How many s, p and d electrons does Zn²⁰⁺ have?

Zn²⁰⁺ (neon-like zinc) has 10 electrons and a fixed nucleus, with H = Σᵢ(−½∇ᵢ² − 30/rᵢ) + W (continuum, nonrelativistic, atomic units), where W sums 1/rᵢⱼ over 45 pairs. Let n count the electrons with orbital angular momentum l. Bound ⟨n⟩ in an exact ground state, of energy E.

Bounds are rounded outwards (lower ones down, upper ones up). The gap and percentages come from the printed numbers.

The Hartree–Fock determinant 1s² 2s² 2p⁶ ¹S gives E ≤ −1552.5. So for any number t, a lower bound L on H + tn gives, in the ground state, t⟨n⟩ ≥ L − E ≥ L + 1552.5. Smearing the 10 electrons to Gaussians of width s lowers their repulsion, and their difference from a screening charge (charges q shaped like exp(−r²/a²)) has a positive Coulomb energy. Dropping that square gives Onsager's inequality W ≥ Σᵢu(rᵢ) − D, with u(r) = maxₛ[Σq erf(r/√(a² + s²))/r − 1/(√(2π)s)] and D = ΣΣqq′/√(π(a² + a′²)). That leaves independent electrons, whose lowest levels we add up. At t = 0, (q, a) = (1.52, 0.049), (3.83, 0.13), (4.63, 0.24) gives D ≤ 252.48 (the unrounded sum of self-energies near 18.8, 45.0, 35.6 and cross terms near 47.3, 32.4, 73.3). At a few radii, with one term for each Gaussian and the smeared electron's self-energy last, adding the terms as rounded:

r | best s | u(r) | screened charge 30 − ru
0.02 | 0.035 | 27.5 + 31.9 + 21.5 − 11.4 = 69.5 | 28.6
0.05 | 0.042 | 22.1 + 30.3 + 21.1 − 9.5 = 64.0 | 26.8
0.1 | 0.059 | 14.2 + 26.0 + 20.0 − 6.8 = 53.4 | 24.7
0.2 | 0.097 | 7.5 + 17.6 + 16.8 − 4.1 = 37.8 | 22.4
0.5 | 0.25 | 3.02 + 7.57 + 8.88 − 1.60 = 17.87 | 21.1

Lower bounds on the filled levels of −½∇² − 30/r + u are 1s² −386.35, 2s² −73.96, 2p⁶ −69.85, so E ≥ −1339.72 − 252.48 ≥ −1592.2. That gap, 39.7 or 2.6% of the upper bound's size, gets divided by t, so t can't be small, while a large t distorts the atom.

The term tn shifts every level of one l by t, so t > 0 bounds the count from below and t < 0 from above. Each time the screening is refitted and the levels are refilled. An l that the determinant leaves empty is only lowered. The table has the best t of a round series, and, if that gives information, a smaller and a larger one.

l | t | L | count
s | 20 | −1512.2 | ≥ 2.01
s | 50 | −1397.7 | ≥ 3.09
s | 100 | −1297.7 | ≥ 2.54
s | −20 | −1672.2 | ≤ 5.99
s | −50 | −1807.5 | ≤ 5.10
s | −100 | −2239.1 | ≤ 6.87
p | 20 | −1472.2 | ≥ 4.01
p | 50 | −1310.6 | ≥ 4.83
p | 100 | −1308.5 | ≥ 2.44
p | −20 | −1712.2 | ≤ 7.99
p | −50 | −1897.7 | ≤ 6.91
p | −100 | −2297.7 | ≤ 7.46
d | −20 | −1592.2 | ≤ 1.99
d | −50 | −1604.8 | ≤ 1.05
d | −100 | −1993.1 | ≤ 4.41

With the s levels raised by 50, (q, a) = (1.81, 0.054), (4.9, 0.15), (3.22, 0.41) gives D ≤ 217.61 and, per electron, the lower bounds 1s² −341.49, 2p⁶ −73.27, 3p² −28.74, so H + tn ≥ −1180.08 − 217.61 ≥ −1397.7. Compared with t = 0, the filling has 2 more in 3p, with 2 fewer in 2s. Hence the s count is ≥ (−1397.7 + 1552.5)/50 ≥ 3.09.

With the s levels lowered by 50, (q, a) = (1.81, 0.053), (4.9, 0.16), (3.23, 0.43) gives D ≤ 207.74 and, per electron, the lower bounds 1s² −443.46, 2s² −127.74, 3s² −80.20, 2p⁴ −74.22, so H + tn ≥ −1599.68 − 207.74 ≥ −1807.5. Compared with t = 0, the filling has 2 more in 3s, with 2 fewer in 2p. Hence the s count is ≤ (−1807.5 + 1552.5)/(−50) ≤ 5.10.

With the p levels lowered by 50, (q, a) = (1.84, 0.055), (4.9, 0.15), (3.22, 0.42) gives D ≤ 217.65 and, per electron, the lower bounds 1s² −391.49, 2p⁶ −123.26, 3p² −78.73, so H + tn ≥ −1680.00 − 217.65 ≥ −1897.7. Compared with t = 0, the filling has 2 more in 3p, with 2 fewer in 2s. Hence the p count is ≤ (−1897.7 + 1552.5)/(−50) ≤ 6.91.

Taking the best rows, and that each count lies between 0 and 10:

l | determinant | certified
s | 2 + 2 | 3.09 to 5.10
p | 6 | 4.83 to 6.91
d | 0 | 0.00 to 1.05

The lower bounds account for 7.92 of the 10 electrons, or 79%. The table shows a positive mean count for s and p, and leaves that open for d.